Four strictly correlated electrons in a row of two model atoms

On a continuous line, the density ρ is a sum of normalized peaks, with weights 2 for exp(−1.5|x|) and 2 for exp(−1.5|x − 3|). Pairs at distance d repel with w = 1/d. V is the least mean repulsion of any plan, a joint distribution of the four positions with density ρ.

Bounds on the repulsion are rounded outwards (lower ones down, upper ones up), but the terms of a sum to the nearest. Gaps come from the printed numbers.

Let N(x) be the mean number to the left of x. For falling, convex w, Seidl's plan is optimal (Colombo, De Pascale and Di Marino): draw t uniformly from (0, 1), and put the electrons where N(x) = t, t + 1, t + 2 and t + 3. It keeps the count in every interval as steady as whole numbers allow. Here the electrons' territories meet at x = −0.01, 1.50 and 3.01.

To bound its energy, cut t into K equal slices. Since w is convex, a pair's mean repulsion in a slice is at least w at its mean distance (Jensen), and at most the chord of w there, drawn across all distances that the positions' ranges allow (w at the least, if they are unbounded). For K = 5, with the chords from unrounded positions:
t | ranges of the positions | mean positions | repulsion ≥ | ≤
0 to 0.2 | −∞ to −1.08, −0.01 to 0.14, 1.50 to 2.06, 3.01 to 3.16 | −1.747, 0.063, 1.797, 3.079 | 0.552 + 0.282 + 0.207 + 0.577 + 0.332 + 0.780 ≥ 2.73 | 3.35
0.2 to 0.4 | −1.08 to −0.62, 0.14 to 0.32, 2.06 to 2.43, 3.16 to 3.35 | −0.82, 0.23, 2.26, 3.25 | 0.952 + 0.325 + 0.246 + 0.493 + 0.331 + 1.010 ≥ 3.35 | 3.56
0.4 to 0.6 | −0.62 to −0.35, 0.32 to 0.57, 2.43 to 2.68, 3.35 to 3.62 | −0.474, 0.438, 2.562, 3.474 | 1.096 + 0.329 + 0.253 + 0.471 + 0.329 + 1.096 ≥ 3.57 | 3.78
0.6 to 0.8 | −0.35 to −0.16, 0.57 to 0.94, 2.68 to 2.86, 3.62 to 4.08 | −0.25, 0.74, 2.77, 3.82 | 1.010 + 0.331 + 0.246 + 0.493 + 0.325 + 0.952 ≥ 3.35 | 3.56
0.8 to 1 | −0.16 to −0.01, 0.94 to 1.50, 2.86 to 3.01, 4.08 to ∞ | −0.079, 1.203, 2.937, 4.747 | 0.780 + 0.332 + 0.207 + 0.577 + 0.282 + 0.552 ≥ 2.73 | 3.35

Averaging over the slices, with the last upper bound standing for V in gap/V:
K | V ≥ | V ≤ | gap/V | time
1 | 3.04 | no bound | – | <0.01 s
2 | 3.05 | 5.45 | 75% | 0.01 s
5 | 3.146 | 3.520 | 12% | 0.02 s
20 | 3.177 | 3.211 | 1.1% | 0.07 s
100 | 3.18100 | 3.18370 | 0.085% | 0.3 s
500 | 3.181271 | 3.181564 | 0.0092% | 2 s

The dual certificate is the Kantorovich potential u, whose slope at x is the leftward force from the other electrons when one is at x. With u(−∞) = 0, uncertified and from unrounded positions:
x | ρ | N(x) | the others | u′ | u
−3 | 0.017 | 0.011 | 0.0, 1.5, 3.0 | 0.19 | 0.72
−2.5 | 0.036 | 0.024 | 0.0, 1.6, 3.0 | 0.25 | 0.83
−2 | 0.076 | 0.050 | 0.0, 1.7, 3.0 | 0.36 | 0.98
−1.5 | 0.16 | 0.107 | 0.1, 1.8, 3.1 | 0.55 | 1.20
−1 | 0.34 | 0.226 | 0.2, 2.1, 3.2 | 0.91 | 1.56
−0.5 | 0.72 | 0.478 | 0.4, 2.5, 3.4 | 1.39 | 2.14
0 | 1.5 | 1.011 | −3.0, 1.5, 3.0 | 0.42 | 2.70
0.5 | 0.74 | 1.551 | −0.4, 2.6, 3.5 | −0.89 | 2.44
1 | 0.41 | 1.827 | −0.1, 2.9, 4.2 | −0.40 | 2.11
2 | 0.41 | 2.173 | −1.2, 0.1, 3.1 | 0.40 | 2.11
2.5 | 0.74 | 2.449 | −0.5, 0.4, 3.4 | 0.89 | 2.44
3 | 1.5 | 2.989 | 0.0, 1.5, 6.0 | −0.42 | 2.70
3.5 | 0.72 | 3.522 | −0.4, 0.5, 2.6 | −1.39 | 2.14
4 | 0.34 | 3.774 | −0.2, 0.9, 2.8 | −0.91 | 1.56
4.5 | 0.16 | 3.893 | −0.1, 1.2, 2.9 | −0.55 | 1.20
5 | 0.076 | 3.950 | 0.0, 1.3, 3.0 | −0.36 | 0.98
5.5 | 0.036 | 3.976 | 0.0, 1.4, 3.0 | −0.25 | 0.83
6 | 0.017 | 3.989 | 0.0, 1.5, 3.0 | −0.19 | 0.72

Moving the peaks, with their shapes fixed (K = 200):
centres | V ≥ | V ≤
0, 1.5 | 4.7049 | 4.7062
0, 2.25 | 3.7492 | 3.7504
0, 4.5 | 2.61774 | 2.61866
0, 6 | 2.36040 | 2.36128